Weighted Anderson clusters for a spin-1 Heisenberg branched chain with four sites and one pendant spin per cell

Each cell n ∈ ℤ has spins aₙ, bₙ, cₙ and dₙ of length 1 (ħ = 1), and

H = Σₙ [aₙ·bₙ + 1.5 (aₙ·cₙ + cₙ·aₙ₊₁) + bₙ·dₙ].

Bound the ground-state energy per cell, e, by sharing each coupling among its copies in a finite cluster, equally and then optimally.

Gaps and percentage ranges come from the printed, rounded bounds, and the ranges are rounded outwards (lower ends down, upper ends up).

If the translates of K add up to H, then e is at least K's lowest level. All bounds are verified and rounded outwards. On the consecutive sites a₁, b₁, c₁, d₁, a₂, b₂ (written a₁…b₂), equal shares give

K = (1/2) (a₁·b₁ + a₂·b₂) + (3/2) (a₁·c₁ + c₁·a₂) + b₁·d₁.

The lowest sectors of K begin at −7.485 for total spin 0 (15 multiplets), −7.219 for 1 (36), −6.475 for 2 (40) and −5.122 for 3 (29). So e ≥ −7.485.

The lowest multiplet has ⟨a₁·b₁⟩ = −0.79 and ⟨a₂·b₂⟩ = −1.56. To first order, moving part of a positive coupling to a copy with a higher mean raises the level. Optimizing and rounding gives

K = a₁·b₁ + 1.5 a₁·c₁ + 1.5 c₁·a₂ + b₁·d₁.

The lowest sectors of K begin at −7.296 for total spin 0, −7.296 for 1, −7.296 for 2 and −5.679 for 3. So e ≥ −7.296. These shares leave b₂ out altogether.

Matrix-product states of bond dimension χ give e ≤ −5.996 (χ = 2), −6.512 (χ = 4), −6.660 (χ = 8), −6.701 (χ = 16), −6.723 (χ = 32) and −6.725 (χ = 48). For 8 of the 13 clusters tried, picked by their results, the table has the lower bound with equal shares, that level's total spin, and the bound with optimized shares. A gap is the distance to −6.725 as a fraction of |e| ≈ 6.725.

cluster | spins | states | equal shares | total spin | gap | optimized | gap | time
a₁…a₂ | 5 | 243 | −7.296 | 1 | 8.5% | −7.296 | 8.5% | 0.01 s
a₁…b₂ | 6 | 729 | −7.485 | 0 | 11% | −7.296 | 8.5% | 0.03 s
b₁…c₂ | 6 | 729 | −7.374 | 2 | 9.7% | −7.374 | 9.7% | 0.01 s
c₁…d₂ | 6 | 729 | −7.021 | degenerate | 4.4% | −7.021 | 4.4% | 0.01 s
d₁…a₃ | 6 | 729 | −7.296 | degenerate | 8.5% | −7.296 | 8.5% | 0.01 s
c₁…a₃ | 7 | 2187 | −7.091 | 1 | 5.4% | −7.021 | 4.4% | 0.04 s
a₁…d₂ | 8 | 6561 | −7.077 | 0 | 5.2% | −7.007 | 4.2% | 0.1 s
a₁…a₃ | 9 | 19683 | −7.057 | 1 | 4.9% | −6.898 | 2.6% | 0.8 s

So −6.898 ≤ e ≤ −6.725. The lower bound comes from the row a₁…a₃, whose shares are listed below. The cluster b₁…c₂, which cuts a₁·b₁, a₁·c₁ on the left and c₂·a₃, b₂·d₂ on the right, leaves an optimized gap of 0.649, which is 2.2 times the 0.296 of c₁…d₂, which cuts a₁·c₁, b₁·d₁ on the left and c₂·a₃ on the right.

On a₁…a₃, the rounded shares below, listed from left to right, prove e ≥ −6.898. At the optimum, some state of the lowest level gives all copies of a term one mean. The means are uncertified.

term | copies' means at equal shares | new shares | common mean at the optimum | trial state
aₙ·bₙ | −1.22, −1.06 | 0.13, 0.87 | −1.009 | −0.962
aₙ·cₙ | −1.49, −1.19 | 0.4, 1.1 | −1.365 | −1.324
cₙ·aₙ₊₁ | −1.30, −1.67 | 1.18, 0.32 | −1.388 | −1.323
bₙ·dₙ | −1.65, −1.71 | 0.19, 0.81 | −1.758 | −1.793

The classical energy is −5, so fluctuations deepen it by 34.5 to 38.0%. Linear spin-wave theory gives −6.5506, above [−6.898, −6.725].

With coupling J on aₙ·bₙ and bₙ·dₙ, the cluster a₁…b₂ has these rounded best shares. The upper bounds use χ ≤ 16.

J | equal-share bound | shares of aₙ·bₙ | e ≥ | e ≤
0.25 | −5.232 | 0.25, 0 | −5.175 | −4.740
0.5 | −5.975 | 0.5, 0 | −5.871 | −5.364
1.5 | −9.019 | 1.5, 0 | −8.746 | −8.099
2 | −10.571 | 2, 0 | −10.209 | −9.528